Moment hierarchy for a compass-type model on the J₁–J₂–J₃ triangular lattice, K = (−1, −1, −1)

Spins 1/2 with Pauli matrices σ = (X, Y, Z) sit on the infinite J₁–J₂–J₃ triangular lattice. Its 2D cell has one site (A), and A(1,0) is A shifted by (1,0) cells. Each cell's nine bonds form three symmetry classes:
class 1, K₁ = −1: x-bonds A–A(1,0), A–A(0,1), A–A(1,−1) (first neighbours, making a connected net)
class 2, K₂ = −1: x-bonds A–A(1,1), A–A(2,−1), A–A(1,−2) (second neighbours, making separate nets)
class 3, K₃ = −1: y-bonds A–A(2,0), A–A(0,2), A–A(2,−2) (third neighbours, making separate nets)
H = Σ K σᵞᵢσᵞⱼ counts each bond once. Here γ is the bond's own axis. Bound the ground-state energy per site, e.

Bounds and proved ranges are rounded outwards (lower ends down, upper ends up), and a tiny safety margin can shift even round values. Gaps and percentages come from the printed numbers.

Let k₁, k₂, k₃ be the means of ⟨σᵞσᵞ⟩ over each class. Then e = −3k₁ − 3k₂ − 3k₃. A site's half of its bonds splits by axis into anticommuting sums, with norms (6, 3) at A. Their squares add, so e ≥ −√(6² + 3²) ≥ −6.7083.

Any state bounds e from above. These repeat a unit along the given cell vectors, perhaps with commuting or disjoint gates on top, so that interval arithmetic can evaluate them on the infinite lattice.
optimized unit | repeated by | e ≤
one unentangled spin | (1,0) (0,1) | −6 + 10⁻⁶
one spin with 9 commuting gates exp(−iθSᶻSᶻ), one a bond, in local axes | (1,0) (0,1) | −6.0679
one 16-site cluster | (3,2) (2,−4) | −6.0274
one 16-site cluster joined by four 4-site gates | (4,−4) (1,3) | −6.0450

The matrix ⟨P†Q⟩ over any list of operators is positive semidefinite in every state. A ground state averaged over symmetries keeps its energy, so entries can be equated under translations and 12 point operations, and many vanish or coincide by spin symmetries and time reversal. Optimizing over the remaining entries, or moments, is a semidefinite program, whose dual certificate is verified in interval arithmetic. The list is centred on A, with 1 included, and reach is the sum of an operator's sites' distances from the centre, in bonds. For example, with A, A(1,0), A(1,1), A(2,0) as sites 0 to 3, the matrix's real part includes
P \ Q | X₀ | X₁ | X₂ | iZ₀Y₃
X₀ | 1 | k₁ | k₂ | k₃
X₁ | k₁ | 1 | k₁ | 0
X₂ | k₂ | k₁ | 1 | 0
iZ₀Y₃ | k₃ | 0 | 0 | 1

rung | operators added (how many) | moments | e ≥ | relative gap to −6.0679 | uncertified k₁, k₂, k₃ | seconds
1 | X, Y, Z to reach 1 (57); H's own bond strings to reach 1 (18) | 14 | −6.3012 | 3.8% | 0.94, 0.94, 0.22 | <0.1
2 | X, Y, Z to reach 4 (651); H's own bond strings to reach 2 (99) | 251 | −6.2818 | 3.5% | 0.94, 0.94, 0.21 | 2
3 | other Pauli strings on bonds to reach 2 (792) | 697 | −6.0747 | 0.11% | 0.99, 0.99, 0.05 | 4
4 | other Pauli strings on bonds to reach 3 (1944); products of spins two steps apart to reach 2 (1026) | 4708 | −6.0707 | 0.046% | 0.99, 0.99, 0.05 | 48

Starting from rung 3's −6.0747, each group of operators is either dropped or extended by one shell, and the extensions' gains were used to choose rung 4:
operators | e ≥ if dropped | next reach (how many) | moments | e ≥ if extended
X, Y, Z | −6.0900 | not run | – | –
H's own bond strings | −6.0748 | 3 (243) | 1046 | −6.0747
other Pauli strings on bonds | −6.2818 | 3 (1944) | 1736 | −6.0745
products of spins two steps apart | absent | 2 (1026) | 2610 | −6.0712
Dropping other Pauli strings on bonds costs most, 0.2071 or 3046% of that rung's gap. Of the extensions that were run, that of products of spins two steps apart gains most, 0.0035 or 51% of that rung's gap.

Rung 4 raises the −6.7083 found by hand to −6.0707, with a separate certificate that isn't printed. So −6.0707 ≤ e ≤ −6.0679, which is 0.0679 to 0.0707 below the unentangled state's −6. Minimizing and maximizing a mean under rung 3 and e ≤ −6.0679 bounds it too.
symmetry-averaged mean | rung 4, uncertified | best trial state | proved range
k₁ | 0.986 | 0.988 | 0.975 to 0.994
k₂ | 0.986 | 0.988 | 0.975 to 0.994
k₃ | 0.051 | 0.047 | 0.036 to 0.072

At other values of K₃, rung 3 and a state with commuting gates, its repeating unit and angles chosen afresh for each row, give these bounds, beside the rung's uncertified means:
K₃ | e ≥ | e ≤ | relative gap | k₁ | k₂ | k₃
−1.75 | −6.2712 | −6.2211 | 0.81% | 0.93 | 0.92 | 0.14
−1.5 | −6.1850 | −6.1592 | 0.42% | 0.96 | 0.96 | 0.10
−1.25 | −6.1218 | −6.1083 | 0.22% | 0.98 | 0.97 | 0.07
−0.75 | −6.0405 | −6.0374 | 0.051% | 0.99 | 0.99 | 0.04
−0.5 | −6.0174 | −6.0162 | 0.020% | 1.00 | 1.00 | 0.02
0 | −6.0001 | −5.9999 | 0.0033% | 1.00 | 1.00 | 0.00